A wire network of nine cells at flux 3/10 per square

· · 1 1 ·
2 3 4 5 6
7 8 8 8 ·
7 9 9 · ·

Equal digits mark the unit squares of one cell, and thin wires follow the cells' outlines. With f = 3/10 flux quanta per square, bound the lowest eigenvalue λ of (−i d/ds − a)², where a is the vector potential along a wire and junctions are Kirchhoff. In a superconductor, λ sets the Little–Parks shift of Tc.

Bounds are rounded outwards (lower ones down, upper ones up). Percentages come from the printed bounds.

From the picture's lower left corner, the junctions are at A(1, 3), B(2, 3), C(3, 3), D(4, 3), E(0, 2), F(1, 2), G(2, 2), H(3, 2), I(4, 2), J(1, 1), K(3, 1), L(1, 0). A ring of length P whose flux is δ from an integer costs at least (2πδ/P)². Share out each wire's kinetic energy among rings:

cells enclosed | wires | P | flux | level | share | share×level ≥
1 | BC BD CD | 6 | 3/5 | 4π²/225 | 1/2 | 0.0877
2 | AE AF EF | 4 | 3/10 | 9π²/400 | 1/6 | 0.0370
3 | AB AF BG FG | 4 | 3/10 | 9π²/400 | 1/6 | 0.0370
4 | BC BG CH GH | 4 | 3/10 | 9π²/400 | 1/6 | 0.0370
5 | CD CH DI HI | 4 | 3/10 | 9π²/400 | 1/6 | 0.0370
6 | DI DI′ | 4 | 3/10 | 9π²/400 | 1/3 | 0.0740
7 | EF EL FJ JL | 6 | 3/5 | 4π²/225 | 1/6 | 0.0292
9 | JK JL KL | 6 | 3/5 | 4π²/225 | 1/6 | 0.0292
2, 3 | AB AE BG EF FG | 6 | 3/5 | 4π²/225 | 1/6 | 0.0292
7, 8 | EF EL FG GH HI IK JK JL | 12 | 3/2 | π²/144 | 1/3 | 0.0228
8, 9 | FG FJ GH HI IK JL KL | 10 | 3/2 | π²/100 | 1/3 | 0.0328
2, 7, 9 | AE AF EL FJ JK KL | 12 | 3/2 | π²/144 | 1/3 | 0.0228
3, 4, 8 | AB AF BC CH FJ HI IK JK | 10 | 3/2 | π²/100 | 1/6 | 0.0164
2, 3, 4, 5, 6, 7, 8, 9 | AB AE BC CD DI′ EL IK KL | 16 | 18/5 | π²/400 | 1/6 | 0.0041

No wire's shares may exceed 1 in all, and each wire collects share×level from every ring through it. The phase θ is for later.

wire | cells beside it | ℓ | θ = 2πf∫x dy | share used | cost per probability
AB | 3 | 1 | 0 | 2/3 | 0.0370 + 0.0292 + 0.0164 + 0.0041 = 0.0867
AE | 2 | 2 | 0 | 5/6 | 0.0370 + 0.0292 + 0.0228 + 0.0041 = 0.0931
AF | 2, 3 | 1 | −3π/5 | 5/6 | 0.0370 + 0.0370 + 0.0228 + 0.0164 = 0.1132
BC | 1, 4 | 1 | 0 | 1 | 0.0877 + 0.0370 + 0.0164 + 0.0041 = 0.1452
BD | 1 | 4 | −6π/5 | 1/2 | 0.0877
BG | 3, 4 | 1 | −6π/5 | 1/2 | 0.0370 + 0.0370 + 0.0292 = 0.1032
CD | 1, 5 | 1 | 0 | 5/6 | 0.0877 + 0.0370 + 0.0041 = 0.1288
CH | 4, 5 | 1 | −9π/5 | 1/2 | 0.0370 + 0.0370 + 0.0164 = 0.0904
DI | 5, 6 | 1 | −12π/5 | 1/2 | 0.0370 + 0.0740 = 0.1110
DI′ | 6 | 3 | −3π | 1/2 | 0.0740 + 0.0041 = 0.0781
EF | 2, 7 | 1 | 0 | 5/6 | 0.0370 + 0.0292 + 0.0292 + 0.0228 = 0.1182
EL | 7 | 3 | 0 | 1 | 0.0292 + 0.0228 + 0.0228 + 0.0041 = 0.0789
FG | 3, 8 | 1 | 0 | 1 | 0.0370 + 0.0292 + 0.0228 + 0.0328 = 0.1218
FJ | 7, 8 | 1 | −3π/5 | 1 | 0.0292 + 0.0328 + 0.0228 + 0.0164 = 0.1012
GH | 4, 8 | 1 | 0 | 5/6 | 0.0370 + 0.0228 + 0.0328 = 0.0926
HI | 5, 8 | 1 | 0 | 1 | 0.0370 + 0.0228 + 0.0328 + 0.0164 = 0.1090
IK | 8 | 2 | −12π/5 | 1 | 0.0228 + 0.0328 + 0.0164 + 0.0041 = 0.0761
JK | 8, 9 | 2 | 0 | 1 | 0.0292 + 0.0228 + 0.0228 + 0.0164 = 0.0912
JL | 7, 9 | 1 | −3π/5 | 1 | 0.0292 + 0.0292 + 0.0228 + 0.0328 = 0.1140
KL | 9 | 3 | −9π/5 | 1 | 0.0292 + 0.0328 + 0.0228 + 0.0041 = 0.0889

The cheapest wire bounds the whole, so λ ≥ 0.0761, set by IK. From above, London's trial state has constant modulus. If its phase winds (1, 0, 0, 0, 0, 0, 1, 1, 1) times around the cells, its loop currents 2πj obey Kirchhoff's equations, with lengths as resistances and winding − flux as the source:

6j₁ − j₄ − j₅ = 1 − 3/5
4j₂ − j₃ − j₇ = −3/10
−j₂ + 4j₃ − j₄ − j₈ = −3/10
−j₁ − j₃ + 4j₄ − j₅ − j₈ = −3/10
−j₁ − j₄ + 4j₅ − j₆ − j₈ = −3/10
−j₅ + 4j₆ = −3/10
−j₂ + 6j₇ − j₈ − j₉ = 1 − 3/5
−j₃ − j₄ − j₅ − j₇ + 8j₈ − 2j₉ = 1 − 9/10
−j₇ − 2j₈ + 6j₉ = 1 − 3/5

Thus j ≈ (0.0204, −0.0942, −0.1374, −0.1417, −0.1360, −0.1090, 0.0607, −0.0138, 0.0722), and Σj×(right side) ≈ 0.2454. Times 4π², over the total length 32, this gives λ ≤ 0.3028. The windings (1, 0, 1, 0, 0, 0, 1, 1, 0) give the next-lowest value, 0.3502.

Solving on each wire gives an exact count. The levels below k² number Σ⌊kℓ/π⌋ plus the negative pivots of the Hermitian matrix with diagonal Σ cot kℓ and off-diagonals −Σexp(iθ)/sin kℓ.

Here every kℓ is below π, so only the pivots count.

k | pivots, A to L | count
0.4715 | 4.65, 4.52, 4.81, 2.83, 2.42, 4.68, 3.79, 3.43, 2.22, 3.39, 0.426, 0.0013 | 0
0.4716 | 4.65, 4.51, 4.81, 2.83, 2.42, 4.68, 3.79, 3.43, 2.22, 3.39, 0.425, −0.0015 | 1

The count gives 0.222312 ≤ λ ≤ 0.222407. The rings reach 34% of that upper bound, and London's exceeds it by 36%.

The three methods at this and other fields:

flux f | rings' bound, best shares | λ | London's bound | windings
1/12 | 0.0436 | 0.0839 to 0.0840 | 0.101 | (0, 0, 0, 0, 0, 0, 0, 1, 0)
1/6 | 0.0844 | 0.170 to 0.171 | 0.198 | (0, 0, 0, 0, 0, 0, 0, 1, 0)
1/4 | 0.0798 | 0.211 to 0.212 | 0.261 | (1, 0, 0, 0, 0, 0, 1, 1, 0)
3/10 | 0.0804 | 0.222312 to 0.222407 | 0.303 | (1, 0, 0, 0, 0, 0, 1, 1, 1)
1/3 | 0.0403 | 0.198 to 0.199 | 0.323 | (1, 0, 1, 0, 0, 0, 1, 1, 1)
5/12 | 0.0489 | 0.131 to 0.132 | 0.291 | (1, 0, 1, 0, 1, 0, 1, 1, 1)
1/2 | 0.0714 | 0.113 to 0.114 | 0.328 | (1, 0, 1, 0, 1, 0, 1, 1, 1)